A ladder of bounds on the lowest ¹A₁, ³B₂ and ³A₁ levels of He₂H₃⁵⁺ (flat bow tie, R = 1.5 bohr)

Two electrons move in the continuum around fixed nuclei: the equilateral triangles H(1)–He(1)–He(2) and H(1)–H(2)–H(3), of side R, point in opposite directions from H(1), in one plane, with He(1) on the same side as H(2), where R = 1.5. In atomic units Ĥ = h₁ + h₂ + 1/r₁₂, with h = −∇²/2 − 1/r_H(1) − 2/r_He(1) − 2/r_He(2) − 1/r_H(2) − 1/r_H(3). Energies omit the nuclear repulsion, 3·1/1.5 + 2·2/1.5 + 4/1.5 + 2·2/2.598 + 2·2/3 ≈ 10.206. The point group is C2v, with H(1) at (0, 0, −0.37), He(1) at (0, 0.75, 0.93) and H(2) at (0, 0.75, −1.67) and the others placed by symmetry. In each of the sectors ¹A₁ (totally symmetric), ³B₂ (transforming like y) and ³A₁, the levels are E₀ ≤ E₁ ≤ …, with each multiplet counted once. Enclose E₀.

Bounds are rounded outwards (lower ones and ρ down, upper ones up). Percentage gaps come from the printed numbers.

The simplest bound unites the centres. With the hydrogen-like g_A = −∇²/2 − 7/r_A, h = (1/7)g_H(1) + (2/7)g_He(1) + (2/7)g_He(2) + (1/7)g_H(2) + (1/7)g_H(3), so dropping the repulsion and filling each g's shells gives at least −49 for singlets (1s²) and −30.625 for triplets (1s 2s). The states of h below −1.19 are counted by the eigenvalues above 1 of its Birman–Schwinger kernel. Expanding that in 1925 Sturmians, with a bound on the rest, shows that eigenvalue number 28 is at most 0.983, so there are only 27: 12×a₁ + 6×b₂ + 6×b₁ + 3×a₂. Gaussian orbitals |i⟩ approximate those, and 3×b₂ + 3×a₁ + b₁ + a₂ more allow for correlation. Bounds on their residuals prove h ≥ Σ eᵢ|i⟩⟨i| − 1.19(1 − P), where P projects on all 35. These are the main ones used below, with their radius about the centre of charge, their mean inverse distance from each kind of centre (which shows where they sit) and their e:

orbital | √⟨r²⟩ | ⟨1/r_H(1)⟩ | ⟨1/r_He(1)⟩ | ⟨1/r_H(2)⟩ | e
1a₁ | 1.21 | 0.85 | 1.32 | 0.40 | −5.161
1b₂ | 1.42 | 0.67 | 1.44 | 0.37 | −4.181
2a₁ | 1.39 | 1.24 | 0.66 | 0.77 | −3.843
3a₁ | 1.9 | 0.84 | 0.56 | 0.82 | −2.864
2b₂ | 1.9 | 0.68 | 0.50 | 0.79 | −2.677
4a₁ | 2.1 | 0.56 | 0.60 | 0.40 | −2.342
5a₁ | 2.4 | 0.51 | 0.66 | 0.36 | −2.198
3b₂ | 2.8 | 0.41 | 0.54 | 0.35 | −1.899

¹A₁ has 15·16/2 (a₁⊗a₁) + 9·10/2 (b₂⊗b₂) + 7·8/2 (b₁⊗b₁) + 4·5/2 (a₂⊗a₂) = 203 configurations. ³B₂ has 15·9 (a₁⊗b₂) + 7·4 (b₁⊗a₂) = 163 configurations. ³A₁ has 15·14/2 (a₁⊗a₁) + 9·8/2 (b₂⊗b₂) + 7·6/2 (b₁⊗b₁) + 4·3/2 (a₂⊗a₂) = 168 configurations. Without repulsion a configuration has its bare energy, the sum of its e. A state with an electron outside P is only known to lie above −5.161 − 1.19 = −6.351, a ceiling on every bound from these orbitals. Bazley's projection restores part of the repulsion: by Cauchy–Schwarz, 1/r₁₂ is at least the operator that is (Q r₁₂ Q)⁻¹ on a set Q of configurations and 0 elsewhere, so that replacement lowers every level.

Alone in Q, a configuration is lifted by 1/⟨r₁₂⟩, which is less than its true ⟨1/r₁₂⟩, while the others stay at their bare energies. The lowest few are:

sector | configuration | bare | ⟨r₁₂⟩ | bare + 1/⟨r₁₂⟩ | ⟨1/r₁₂⟩
¹A₁ | (1a₁)² | −5.161 − 5.161 = −10.322 | 1.258 | −9.53 | 1.04
¹A₁ | 1a₁ 2a₁ | −5.161 − 3.843 = −9.004 | 1.753 | −8.43 | 0.764
¹A₁ | (1b₂)² | −4.181 − 4.181 = −8.362 | 1.450 | −7.67 | 1.00
¹A₁ | 1a₁ 3a₁ | −5.161 − 2.864 = −8.025 | 2.237 | −7.58 | 0.639
³B₂ | 1a₁ 1b₂ | −5.161 − 4.181 = −9.342 | 1.695 | −8.75 | 0.664
³B₂ | 1b₂ 2a₁ | −4.181 − 3.843 = −8.024 | 2.076 | −7.54 | 0.552
³B₂ | 1a₁ 2b₂ | −5.161 − 2.677 = −7.838 | 2.411 | −7.42 | 0.476
³B₂ | 1a₁ 3b₂ | −5.161 − 1.899 = −7.060 | 2.660 | −6.68 | 0.444
³A₁ | 1a₁ 2a₁ | −5.161 − 3.843 = −9.004 | 2.026 | −8.51 | 0.565
³A₁ | 1a₁ 3a₁ | −5.161 − 2.864 = −8.025 | 2.337 | −7.60 | 0.517
³A₁ | 1a₁ 4a₁ | −5.161 − 2.342 = −7.503 | 2.216 | −7.05 | 0.533
³A₁ | 1a₁ 5a₁ | −5.161 − 2.198 = −7.359 | 2.167 | −6.90 | 0.545

With Q made of all configurations of the lowest orbitals (50 s in all), each sector's first two levels are bounded as follows:

orbitals | size of Q in ¹A₁ | E₀ ≥ | E₁ ≥ | size of Q in ³B₂ | E₀ ≥ | E₁ ≥ | size of Q in ³A₁ | E₀ ≥ | E₁ ≥
1 | 1 | −9.528 | −9.004 | 0 | −9.342 | −8.024 | 0 | −9.004 | −8.025
2 | 2 | −9.499 | −9.004 | 1 | −8.753 | −8.024 | 0 | −9.004 | −8.025
3 | 4 | −9.488 | −8.415 | 2 | −8.752 | −7.838 | 1 | −8.511 | −8.025
4 | 5 | −9.485 | −8.414 | 2 | −8.752 | −7.838 | 1 | −8.511 | −8.025
6 | 10 | −9.478 | −8.391 | 6 | −8.749 | −7.531 | 4 | −8.489 | −7.571
9 | 21 | −9.461 | −8.383 | 10 | −8.736 | −7.528 | 12 | −8.485 | −7.566
13 | 35 | −9.457 | −8.378 | 26 | −8.729 | −7.521 | 22 | −8.481 | −7.559
27 | 126 | −9.448 | −8.372 | 90 | −8.723 | −7.518 | 99 | −8.477 | −7.545
31 | 163 | −9.437 | −8.369 | 135 | −8.706 | −7.510 | 132 | −8.476 | −7.543
35 | 203 | −9.424 | −8.365 | 163 | −8.704 | −7.509 | 168 | −8.472 | −7.538

For a normalized ψ of K symmetrized correlated Gaussians, λ = ⟨Ĥ⟩ is an upper bound and r = (Ĥ − λ)ψ is the residual. If λ < ρ ≤ E₁, then (Ĥ − E₀)(Ĥ − ρ) ≥ 0, which gives Temple's E₀ ≥ λ − ‖r‖²/(ρ − λ). Even with half its kinetic energy, h is certified to stay above −7.9. So with T the electrons' kinetic energy and any s > 0, Ĥ + c ≥ (T + s)/2 for c = 15.8 + s/2. Dividing the product by Ĥ + c discounts the residual's short wavelengths, and gives the weighted bound E₀ ≥ λ − μ(ρ + c)/(ρ − λ) for a certified μ ≥ 2⟨r|(T + s)⁻¹|r⟩. Both norms are rounded up far enough to cover the rounding of λ.

¹A₁ has ρ = −8.365, s = 2 and c = 16.8:

K | λ | ‖r‖² | μ | Temple's bound | weighted bound | seconds
4 | −9.304 | 5.63 | 0.138 | −15.30 | −10.544 | 0.3
8 | −9.347 | 4.18 | 0.0604 | −13.61 | −9.866 | 0.7
16 | −9.369 | 2.14 | 0.0135 | −11.51 | −9.483 | 1.5
32 | −9.3738 | 1.28 | 0.00282 | −10.65 | −9.3974 | 3.5
64 | −9.37488 | 0.459 | 0.000457 | −9.830 | −9.37870 | 10
128 | −9.375029 | 0.197 | 5.51×10⁻⁵ | −9.571 | −9.375490 | 33
256 | −9.3750470 | 0.0910 | 7.10×10⁻⁶ | −9.4652 | −9.3751063 | 130

In the last row ρ − λ = 1.0100470, so the weighted bound subtracts 7.10×10⁻⁶·8.435/1.0100470 ≤ 0.0000593.

³B₂ has ρ = −7.509, s = 5 and c = 18.3:

K | λ | ‖r‖² | μ | Temple's bound | weighted bound | seconds
4 | −8.635 | 6.31 | 0.0787 | −14.24 | −9.390 | 0.3
8 | −8.670 | 4.54 | 0.0291 | −12.59 | −8.941 | 0.6
16 | −8.6823 | 2.86 | 0.00801 | −11.12 | −8.7560 | 1.3
32 | −8.6858 | 1.24 | 0.00142 | −9.74 | −8.6989 | 3.4
64 | −8.68642 | 0.516 | 0.000211 | −9.125 | −8.68836 | 8.4
128 | −8.686506 | 0.182 | 3.11×10⁻⁵ | −8.842 | −8.686792 | 32
256 | −8.6865172 | 0.0802 | 3.83×10⁻⁶ | −8.7547 | −8.6865523 | 130

In the last row ρ − λ = 1.1775172, so the weighted bound subtracts 3.83×10⁻⁶·10.791/1.1775172 ≤ 0.0000351.

³A₁ has ρ = −7.538, s = 5 and c = 18.3:

K | λ | ‖r‖² | μ | Temple's bound | weighted bound | seconds
4 | −8.366 | 3.88 | 0.106 | −13.06 | −9.744 | 0.3
8 | −8.422 | 2.61 | 0.0455 | −11.38 | −8.976 | 0.6
16 | −8.446 | 1.77 | 0.0164 | −10.40 | −8.641 | 1.4
32 | −8.4534 | 0.933 | 0.00404 | −9.48 | −8.5009 | 3.1
64 | −8.45512 | 0.563 | 0.000714 | −9.069 | −8.46350 | 9.6
128 | −8.45539 | 0.249 | 0.000108 | −8.727 | −8.45666 | 33
256 | −8.455435 | 0.104 | 1.66×10⁻⁵ | −8.569 | −8.455630 | 120

In the last row ρ − λ = 0.917435, so the weighted bound subtracts 1.66×10⁻⁵·10.762/0.917435 ≤ 0.000195.

Here are the lower bounds together. In brackets is each one's gap to the best upper bound, relative to the ionization energy (the ion's ground energy, from a separate trial function, less this level's upper bound: −5.157 + 9.375 = 4.218 for ¹A₁, −5.157 + 8.686 = 3.529 for ³B₂, −5.157 + 8.455 = 3.298 for ³A₁).

method | ¹A₁ | ³B₂ | ³A₁
united centres | −49 (939%) | −30.625 (622%) | −30.625 (672%)
bare | −10.322 (22%) | −9.342 (19%) | −9.004 (17%)
Bazley, one configuration | −9.528 (3.6%) | −8.753 (1.9%) | −8.511 (1.7%)
Bazley, 35 orbitals | −9.424 (1.2%) | −8.704 (0.50%) | −8.472 (0.50%)
Temple | −9.4652 (2.1%) | −8.7547 (1.9%) | −8.569 (3.4%)
weighted | −9.3751063 (0.0014%) | −8.6865523 (0.00099%) | −8.455630 (0.0059%)
E₀ ∈ | [−9.3751063, −9.3750470] | [−8.6865523, −8.6865172] | [−8.455630, −8.455435]

³B₂ − ¹A₁ is in [0.6884947, 0.6885891], and the first row whose bound on ³B₂ proves that order is "bare". ³A₁ − ¹A₁ is in [0.9194170, 0.9196713], and the first row whose bound on ³A₁ proves that order is "bare". Adding at least 10.206 for the centres puts ¹A₁ above 0.830, at least 4.830 above separated ground-state He⁺ + He⁺ + H⁺ + H⁺ + H⁺ (−2 − 2 = −4). Adding at least 10.206 for the centres puts ³B₂ above 1.519, at least 5.519 above separated ground-state He⁺ + He⁺ + H⁺ + H⁺ + H⁺. The lowest triplet is ³B₂, as the same methods give ³A₁ ≥ −8.455630, ³B₁ ≥ −7.493 and ³A₂ ≥ −6.734. The last trial functions have these means, which are not bounds (Σ runs over the electrons, and equivalent centres are averaged):

state | kinetic energy | r₁₂ | 1/r₁₂ | Σ1/r_H(1) | Σ1/r_He(1) | Σ1/r_H(2)
¹A₁ | 3.249 | 1.47 | 0.849 | 1.737 | 2.521 | 0.825
³B₂ | 4.531 | 1.78 | 0.631 | 1.508 | 2.698 | 0.774
³A₁ | 3.145 | 2.20 | 0.516 | 1.970 | 1.920 | 1.233